3-state Potts model on the diamond lattice, with J₁, J₂, J₃, J₄ and J₆

The infinite diamond lattice has sites (0,0,0), (1,1,1), repeated with periods (2,2,0), (2,0,2) and (0,2,2), with metric R² = x² + y² + z². Each site has one of 3 colours s, and H = Σ J δ(sᵢ, sⱼ), counting each pair once, with couplings labelled by symmetry class.

class | R² | example | pairs per site
1 | 3 | (0,0,0) to (1,1,1) | 2
2 | 8 | (0,0,0) to (2,2,0) | 6
3 | 11 | (0,0,0) to (−3,1,1) | 6
4 | 16 | (0,0,0) to (4,0,0) | 3
6 | 24 | (0,0,0) to (4,2,2) | 12

Bound the ground-state energy per site, E₀, for (J₁, J₂, J₃, J₄, J₆) = (3, 2, −1, −1, 2), (4, 2, 2, 1, −2) and (3, 1, 2, 3, −1).

With spatial averages P = ⟨δ(sᵢ, sⱼ)⟩, the energy per site is E = 2J₁P₁ + 6J₂P₂ + 6J₃P₃ + 3J₄P₄ + 12J₆P₆. An inequality that holds in every state of a small cluster can be averaged over all the cluster's symmetry images. That makes it a linear constraint on these moments in any configuration, periodic or not. Below, a, b, c, … are the values on a cluster's sites, in order, and brackets give the classes of their pairs. Each step adds a constraint that the last optimum violates, and minimizes E again. The steps were picked from a wider search, with the final certificate known.

For (3, 2, −1, −1, 2), E = 6P₁ + 12P₂ − 6P₃ − 3P₄ + 24P₆. Term by term, E ≥ −9 at the moments (P₁, P₂, P₃, P₄, P₆) = (0, 0, 1, 1, 0).
On the triangle a (4,0,0), b (1,1,1), c (0,−2,2) [ab, bc in class 3; ac in 6], weights 1, −1, 1 give ⟨Σ N²⟩ = 3 − 4P₃ + 2P₆ ≥ 1, or L₁ = 1 − 2P₃ + P₆ ≥ 0. Here N is the total weight of the sites of one colour, and 3 integers with a given sum have the least Σ N² when as equal as possible. It was −1 at the last optimum; now linear programming gives E ≥ −6 at (0, 0, 1/2, 1, 0).
On the triangle a (0,0,0), b (4,0,0), c (1,1,1) [ac in 1; bc in 3; ab in 4], weights 1, −1, 1 give ⟨Σ N²⟩ = 3 + 2P₁ − 2P₃ − 2P₄ ≥ 1, or L₂ = 1 + P₁ − P₃ − P₄ ≥ 0. It was −1/2; now E ≥ −9/2 at (0, 0, 1/2, 1/2, 0).
On the tetrahedron a (0,−2,−2), b (4,0,0), c (2,2,0), d (2,0,2) [bc, bd, cd in 2; ab, ac, ad in 6], unit weights give ⟨Σ N²⟩ = 4 + 6P₂ + 6P₆ ≥ 4+1+1, or L₃ = −1 + 3P₂ + 3P₆ ≥ 0. It was −1; now E ≥ −1/2 at (0, 1/3, 1/2, 1/2, 0).
On a (1,−1,−1), b (0,0,0), c (4,0,0), d (1,1,1) [ab, bd in 1; ad in 2; ac, cd in 3; bc in 4], weights 1, 1, −1, 1 give ⟨Σ N²⟩ = 4 + 4P₁ + 2P₂ − 4P₃ − 2P₄ ≥ 1+1, or L₄ = 1 + 2P₁ + P₂ − 2P₃ − P₄ ≥ 0. It was −1/6; now E ≥ 0 at (0, 1/3, 1/2, 1/3, 0).
The certificate is E = 3L₃ + 3L₄ + 15P₆, in which no term is negative. From above, a search of periodic cells suggests colour 1 where z ≡ 0 mod 3; colour 2 for 2; otherwise colour 3 (6-site cell). Per cell 0 of 12, 12 of 36, 12 of 36, 12 of 18 and 0 of 72 pairs are alike, and the moments are (0, 1/3, 1/3, 2/3, 0), so E₀ = 0.
Relative to the ordering energy (a uniformly random configuration’s energy minus this one’s), 11, the gap went 82%, 55%, 41%, 4.5%, 0, and dropping one constraint reopens it to 27% (L₃) or 4.5% (L₄). The simpler choice of colour 1 where y ≡ 1 mod 4; colour 2 for 3; otherwise colour 3 (4-site cell) has moments (0, 2/3, 0, 1, 2/3), so the certificate's nonzero terms are L₃ = 3, L₄ = 2/3 and P₆ = 2/3, and it lies 3·3 + 3·(2/3) + 15·(2/3) = 21 above the lower bound.

For (4, 2, 2, 1, −2), E = 8P₁ + 12P₂ + 12P₃ + 3P₄ − 24P₆. With L₁ to L₄, E ≥ −24 at (0, 0, 0, 0, 1).
On (0,0,0), (2,2,0), (4,−2,2) [ab in 2; ac, bc in 6], weights 1, 1, −1 give ⟨Σ N²⟩ = 3 + 2P₂ − 4P₆ ≥ 1, or L₅ = 1 + P₂ − 2P₆ ≥ 0. It was −1; now E ≥ −12 at (0, 0, 0, 0, 1/2).
On the tetrahedron a (3,1,−1), b (2,−2,0), c (0,0,0), d (1,1,1) [cd in 1; ad, bc in 2; ab, ac, bd in 3], unit weights give ⟨Σ N²⟩ = 4 + 2P₁ + 4P₂ + 6P₃ ≥ 4+1+1, or L₆ = −1 + P₁ + 2P₂ + 3P₃ ≥ 0. It was −1, but (0, 1/2, 0, 0, 3/4) still reaches −12.
On (0,0,0), (4,0,0), (2,4,2) [ab in 4; ac, bc in 6], weights 1, 1, −1 give ⟨Σ N²⟩ = 3 + 2P₄ − 4P₆ ≥ 1, or L₇ = 1 + P₄ − 2P₆ ≥ 0. It was −1/2; now E ≥ −21/2 at (0, 1/2, 0, 1/2, 3/4).
On a (0,−2,−2), b (4,0,0), c (2,2,0), d (0,−2,2), e (2,0,2) [bc, be, ce, de in 2; ad in 4; ab, ac, ae, bd, cd in 6], weights −1, 1, 1, −1, 1 give ⟨Σ N²⟩ = 5 + 4P₂ + 2P₄ − 10P₆ ≥ 1, or L₈ = 2 + 2P₂ + P₄ − 5P₆ ≥ 0. It was −1/4; now E ≥ −39/4 at (0, 1/2, 0, 3/4, 3/4).
On a (2,0,−2), b (1,−1,−1), c (4,0,0), d (2,2,0), e (1,1,1), f (0,−2,2) [ab, de in 1; ac, ad, be, cd in 2; ae, bc, bd, bf, ce, ef in 3; af, cf, df in 6], weights 1, 1, 1, 1, 1, −1 give ⟨Σ N²⟩ = 6 + 4P₁ + 8P₂ + 4P₃ − 6P₆ ≥ 4+1+1, or L₉ = 2P₁ + 4P₂ + 2P₃ − 3P₆ ≥ 0. It was −1/4; now E ≥ −48/5 at (0, 3/5, 0, 4/5, 4/5).
On the octahedron a (1,−1,−1), b (2,−2,0), c (0,0,0), d (3,−1,1), e (1,1,1), f (2,0,2), with [ab] for δ(a, b), add these lines, whose means follow the arrows:
  2([ab] + [ac] + [bd] + [ce] + [df] + [ef]) → 12P₁
  [ad] + [ae] + [bc] + [bf] + [cf] + [de] → 6P₂
  2([af] + [be] + [cd]) → 6P₃
Over 3⁶ states the least sum is 4, so L₁₀ = −2 + 6P₁ + 3P₂ + 3P₃ ≥ 0. It was −1/5; now E ≥ −19/2 at (0, 2/3, 0, 5/6, 5/6).
The certificate is E + 19/2 = (9/2)L₅ + 3L₈ + (1/2)L₁₀ + 5P₁ + (21/2)P₃. Take colour 1 where 2x + z ≡ 1, 3 mod 8; colour 2 for 5, 7; otherwise colour 3 (8-site cell). Per cell 0 of 16, 32 of 48, 0 of 48, 20 of 24 and 80 of 96 pairs are alike, which matches the optimum, so E₀ = −19/2.
Relative to the ordering energy, 11/3 + 19/2 = 79/6, the gap went 110%, 19%, 19%, 7.6%, 1.9%, 0.76%, 0, and dropping one constraint reopens it to 2.3% (L₅), 3.8% (L₈) or 0.76% (L₁₀). For general couplings the multipliers are (−15J₄ − 12J₆)/2 on L₅, 3J₄ on L₈, (4J₂ + J₄ + 4J₆)/2 on L₁₀, 2J₁ − 12J₂ − 3J₄ − 12J₆ on P₁ and (12J₃ − 12J₂ − 3J₄ − 12J₆)/2 on P₃. Varying J₄ alone, the proof holds for 0 ≤ J₄ ≤ 8/5. Below 0 the structure is beaten by colour 1 where x ≡ 1 mod 2; otherwise colour 2 (2-site cell), with moments (0, 1, 0, 1, 1).

For (3, 1, 2, 3, −1), E = 6P₁ + 6P₂ + 12P₃ + 9P₄ − 12P₆. With L₁ to L₁₀, E ≥ −8/3 at (1/9, 4/9, 0, 0, 1/2).
On a (1,−1,−1), b (3,1,−1), c (2,−2,0), d (0,0,0), e (4,0,0), f (2,2,0), g (3,−1,1), k (1,1,1) [ac, ad, be, bf, cg, dk, eg, fk in 1; ab, ag, ak, bg, bk, cd, ce, df, ef, gk in 2; ae, af, bc, bd, ck, dg, ek, fg in 3; cf, de in 4], unit weights give ⟨Σ N²⟩ = 8 + 16P₁ + 20P₂ + 16P₃ + 4P₄ ≥ 9+9+4, or L₁₁ = −7 + 8P₁ + 10P₂ + 8P₃ + 2P₄ ≥ 0. It was −5/3; now E ≥ −9/5 at (0, 7/10, 0, 0, 1/2).
On the tetrahedron a (0,0,0), b (4,0,0), c (1,−3,1), d (1,1,1) [ad in 1; ac, bd in 3; ab, cd in 4; bc in a further class 5, with R² = 19], unit weights give ⟨Σ N²⟩ = 4 + 2P₁ + 4P₃ + 4P₄ + 2P₅ ≥ 4+1+1, or −1 + P₁ + 2P₃ + 2P₄ + P₅ ≥ 0. On the tetrahedron a (2,4,−2), b (0,0,0), c (4,0,0), d (1,1,1) [bd in 1; cd in 3; bc in 4; ad in 5; ab, ac in 6], weights −1, 1, 1, 1 give ⟨Σ N²⟩ = 4 + 2P₁ + 2P₃ + 2P₄ − 4P₆ − 2P₅ ≥ 1+1, or 1 + P₁ + P₃ + P₄ − 2P₆ − P₅ ≥ 0. Adding these two cancels P₅ and leaves L₁₂ = 2P₁ + 3P₃ + 3P₄ − 2P₆ ≥ 0. It was −1; now E ≥ −6/5 at (1/2, 3/10, 0, 0, 1/2).
On a (−2,−2,0), b (2,−2,0), c (−2,2,0), d (2,2,0), e (−1,−1,1), f (1,1,1), g (0,−2,2), k (−2,0,2), l (2,0,2), m (0,2,2), o (0,0,4), add:
  2([eg] + [ek] + [fl] + [fm]) − 2([ae] + [df]) → 4P₁
  4([ef] + [gk] + [go] + [ko] + [lm] + [lo] + [mo]) + 3([gl] + [km]) − 2([ag] + [ak] + [bg] + [bl] + [ck] + [cm] + [dl] + [dm]) → 18P₂
  4([el] + [em] + [eo] + [fg] + [fk] + [fo]) − ([be] + [bf] + [ce] + [cf]) → 20P₃
  3([ab] + [ac] + [bd] + [cd] + [gm] + [kl]) → 18P₄
  −3([ao] + [bo] + [co] + [do]) − 4([al] + [am] + [bk] + [bm] + [cg] + [cl] + [dg] + [dk]) → −44P₆
  [ad] − [bc] → 0, in a further class 8, with R² = 32
Over 3¹¹ states the least sum is −12, so L₁₃ = 6 + 2P₁ + 9P₂ + 10P₃ + 9P₄ − 22P₆ ≥ 0. It was −13/10; now E ≥ −93/136 at (123/272, 23/68, 0, 0, 123/272).
On a cluster of 11 sites, optimized weights (not listed), checked on all 3¹¹ states, give L₁₄ = 3 + 2P₁ + 8P₂ + 11P₃ + 6P₄ − 15P₆ ≥ 0. It was −47/272; now E ≥ −801/1232 at (37/924, 101/176, 47/3696, 47/112, 2545/3696).
On a (1,−1,−1), b (3,1,−1), c (2,−2,0), d (0,0,0), e (4,0,0), f (2,2,0), g (3,−1,1), k (1,1,1), add:
  3([ac] + [ad] + [be] + [bf] + [cg] + [dk] + [eg] + [fk]) → 24P₁
  2([ab] + [ag] + [ak] + [bg] + [bk] + [gk]) + [cd] + [ce] + [df] + [ef] → 16P₂
  3([ae] + [af] + [bc] + [bd] + [ck] + [dg] + [ek] + [fg]) → 24P₃
  3([cf] + [de]) → 6P₄
Over 3⁸ states the least sum is 14, so L₁₅ = −7 + 12P₁ + 8P₂ + 12P₃ + 3P₄ ≥ 0. It was −91/176; now E ≥ −9/14 at (13/84, 1/2, 1/42, 2/7, 13/21).
The certificate is E + 9/14 = (225/1274)L₁₁ + (12/7)L₁₂ + (15/91)L₁₃ + (30/91)L₁₄ + (9/637)L₁₅. Take colour 1 where x + y − z ≡ 0 mod 8; colour 2 for 4; otherwise colour 3 (4-site cell). Per cell 0 of 8, 18 of 24, 0 of 24, 6 of 12 and 36 of 48 pairs are alike, and the moments are (0, 3/4, 0, 1/2, 3/4), so −9/14 ≤ E₀ ≤ 0. The gap, (225/1274)·(3/2) + (15/91)·(3/4) + (30/91)·(3/4) + (9/637)·(1/2) = 9/14, comes from L₁₁ = 3/2, L₁₃ = 3/4, L₁₄ = 3/4 and L₁₅ = 1/2. The search did not close it.
Relative to the ordering energy, 7, the gap went 38%, 26%, 17%, 9.8%, 9.3%, 9.2%, and dropping one constraint widens it to 12% (L₁₁), 21% (L₁₂), 9.7% (L₁₃), 9.8% (L₁₄) or 9.3% (L₁₅). The simpler choice of colour 1 where x ≡ 1 mod 2; otherwise colour 2 (2-site cell) has moments (0, 1, 0, 1, 1), so the certificate's nonzero terms are L₁₁ = 5, L₁₂ = 1, L₁₃ = 2, L₁₄ = 2 and L₁₅ = 4, and it lies (225/1274)·5 + (12/7)·1 + (15/91)·2 + (30/91)·2 + (9/637)·4 = 51/14 above the lower bound.

The searches whose results were kept took 2 s.